A sum of squares for spinless fermions on a graph of five sites and seven bonds

The c are fermion operators, and n = c†c. There are N particles. Enclose the lowest eigenvalue E₀ of
  H = 2n₁n₂ + 2n₁n₃ + 2n₁n₄ + 2n₂n₃ + 2n₂n₄ + 2n₃n₄ + 2n₄n₅ − (c†₁c₂ + c†₁c₃ + c†₁c₄ + c†₂c₃ + c†₂c₄ + c†₃c₄ + c†₄c₅ + h.c.); N = 3

Bounds are rounded outwards (lower ones down, upper ones up). Unless stated otherwise, percentages come from the rounded numbers as printed.

The aim is to write the energy as a constant plus squares A†A, whose means cannot be negative. H is unchanged by complex conjugation and the site permutations (1 2 3) and (1 2). Average the ground state over the group that these generate, and write ≃ between operators that then have equal means. Then H ≃ −6c†₁c₂ − 6c†₁c₄ − 2c†₄c₅ + 6n₁n₂ + 6n₁n₄ + 2n₄n₅. Take
  A₁ = 2c†₄ + 4c†₅ − n₂c†₄ − n₃c†₄
    A₁†A₁ = 20 − 3n₂ − 3n₃ − 4n₄ − 16n₅ + 2n₂n₃ + 3n₂n₄ + 3n₃n₄ − 2n₂n₃n₄ − (8c†₄c₅ − 4n₂c†₄c₅ − 4n₃c†₄c₅ + h.c.) ≃ 20 − 6n₁ − 4n₄ − 16n₅ − 16c†₄c₅ + 2n₁n₂ + 6n₁n₄ + 16n₁c†₄c₅ − 2n₁n₂n₄
  A₂ = 15c†₃ − 8n₁c†₃ − 7n₂c†₃ + 3n₃c†₄ − 3n₄c†₃
    A₂†A₂ = 225 − 176n₁ − 161n₂ − 216n₃ − 81n₄ + 112n₁n₂ + 176n₁n₃ + 48n₁n₄ + 161n₂n₃ + 42n₂n₄ + 72n₃n₄ − 112n₁n₂n₃ − 48n₁n₃n₄ − 42n₂n₃n₄ − (36c†₃c₄ − 24n₁c†₃c₄ − 21n₂c†₃c₄ + h.c.) ≃ 225 − 553n₁ − 81n₄ − 72c†₁c₄ + 449n₁n₂ + 162n₁n₄ + 90n₁c†₂c₄ − 112n₁n₂n₃ − 90n₁n₂n₄
  A₃ = 10c†₁ + 8c†₂ + 9c†₃ + 7c†₄ + c†₅ − 3n₃c†₄ − n₄c†₅
    A₃†A₃ = 295 − 100n₁ − 64n₂ − 114n₃ − 50n₄ − n₅ + 33n₃n₄ + n₄n₅ − (80c†₁c₂ + 90c†₁c₃ + 70c†₁c₄ + 10c†₁c₅ + 72c†₂c₃ + 56c†₂c₄ + 8c†₂c₅ + 36c†₃c₄ + 9c†₃c₅ − 30n₃c†₁c₄ − 24n₃c†₂c₄ − 10n₄c†₁c₅ − 8n₄c†₂c₅ − 9n₄c†₃c₅ + h.c.) ≃ 295 − 278n₁ − 50n₄ − n₅ − 484c†₁c₂ − 324c†₁c₄ − 54c†₁c₅ + 33n₁n₄ + n₄n₅ + 108n₁c†₂c₄ + 54n₄c†₁c₅
  A₄ = 6n₄ − 7c†₄c₁ − 4c†₄c₅ + 7n₂n₄ + 7n₃n₄
    A₄†A₄ = 49n₁ + 36n₄ + 16n₅ − 49n₁n₄ + 133n₂n₄ + 133n₃n₄ − 16n₄n₅ + 98n₂n₃n₄ − (42c†₁c₄ − 28c†₁c₅ + 24c†₄c₅ + 49n₂c†₁c₄ + 28n₂c†₄c₅ + 49n₃c†₁c₄ + 28n₃c†₄c₅ + 28n₄c†₁c₅ + h.c.) ≃ 49n₁ + 36n₄ + 16n₅ − 84c†₁c₄ + 56c†₁c₅ − 48c†₄c₅ + 217n₁n₄ − 16n₄n₅ − 196n₁c†₂c₄ − 112n₁c†₄c₅ − 56n₄c†₁c₅ + 98n₁n₂n₄
  A₅ = c†₄c†₅ (a Q condition, as squares of pairs c†c† are called)
    A₅†A₅ = 1 − n₄ − n₅ + n₄n₅
  (Σn − 3) ≃ −3 + 3n₁ + n₄ + n₅, whose mean is 0
Let W = 7A₁†A₁ + A₂†A₂ + A₃†A₃ + A₄†A₄ + 165A₅†A₅ + 275(Σn − 3), and compare it with the energy term by term:
operator | coefficient in W | in 80H
c†₁c₂ | −484 | −480
c†₁c₄ | −72 − 324 − 84 = −480 | −480
c†₄c₅ | 7·(−16) − 48 = −160 | −160
n₁n₂ | 7·2 + 449 = 463 | 480
n₁n₄ | 7·6 + 162 + 33 + 217 = 454 | 480
n₄n₅ | 1 − 16 + 165 = 150 | 160
n₅ | 7·(−16) − 1 + 16 + 165·(−1) + 275 = 13 | 0
n₁c†₄c₅ | 7·16 − 112 = 0 | 0
n₄ | 7·(−4) − 81 − 50 + 36 + 165·(−1) + 275 = −13 | 0
n₁ | 7·(−6) − 553 − 278 + 49 + 275·3 = 1 | 0
n₁n₂n₄ | 7·(−2) − 90 + 98 = −6 | 0
n₁n₂n₃ | −112 | 0
n₁c†₂c₄ | 90 + 108 − 196 = 2 | 0
c†₁c₅ | −54 + 56 = 2 | 0
n₄c†₁c₅ | 54 − 56 = −2 | 0
1 | 7·20 + 225 + 295 + 165 + 275·(−3) = 0 | 0
So 80H ≃ W − n₁ + 13n₄ − 13n₅ + 4c†₁c₂ − 2c†₁c₅ + 17n₁n₂ + 26n₁n₄ + 10n₄n₅ − 2n₁c†₂c₄ + 2n₄c†₁c₅ + 112n₁n₂n₃ + 6n₁n₂n₄. As ⟨W⟩ ≥ 0 and products of n's have means in [0, 1] and the other terms in [−½, ½], E₀ ≥ (−1 − 13 − 2 − 1 − 1 − 1)/80 = −0.2375.

For an upper bound, take the state (unnormalized; a ket lists its sites' occupations, and its own creation operators stand in the order of those sites):
  |11010⟩ + 6|11001⟩ + |10110⟩ + 5|10101⟩ + 2|10011⟩ − |01101⟩ − 2|01011⟩ − |00111⟩ on sites 1, 2, 3, 4 and 5, with ⟨c†₁c₂⟩ = −9/73, ⟨c†₁c₃⟩ = 4/73, ⟨c†₁c₄⟩ = 17/73, ⟨c†₂c₃⟩ = 33/73, ⟨c†₂c₄⟩ = ⟨c†₄c₅⟩ = 11/73, ⟨c†₃c₄⟩ = 12/73, ⟨n₁n₂⟩ = 37/73, ⟨n₁n₃⟩ = 26/73, ⟨n₁n₄⟩ = 6/73, ⟨n₂n₃⟩ = 1/73, ⟨n₂n₄⟩ = 5/73, ⟨n₃n₄⟩ = 2/73, ⟨n₄n₅⟩ = 9/73
This gives −2·(−9/73) − 2·(4/73) − 2·(17/73) − 2·(33/73) − 4·(11/73) − 2·(12/73) = −158/73 from the hopping and 2·(37/73) + 2·(26/73) + 2·(6/73) + 2·(1/73) + 2·(5/73) + 2·(2/73) + 2·(9/73) = 172/73 from the interaction. So ⟨H⟩ = 14/73 ≤ 0.1918.

Hence −0.2375 ≤ E₀ ≤ 0.1918, a gap of 20% of the energy that the trial state gains by hopping (2.164). Numerically (uncertified) E₀ ≈ 0.1716, so the lower bound has 95% of the slack. Of the unrounded lower bound's slack in the ground state, in shares rounded to add up, the squares in turn hold 4%, 6%, 9%, 32%, 0%, and the leftover terms 49%.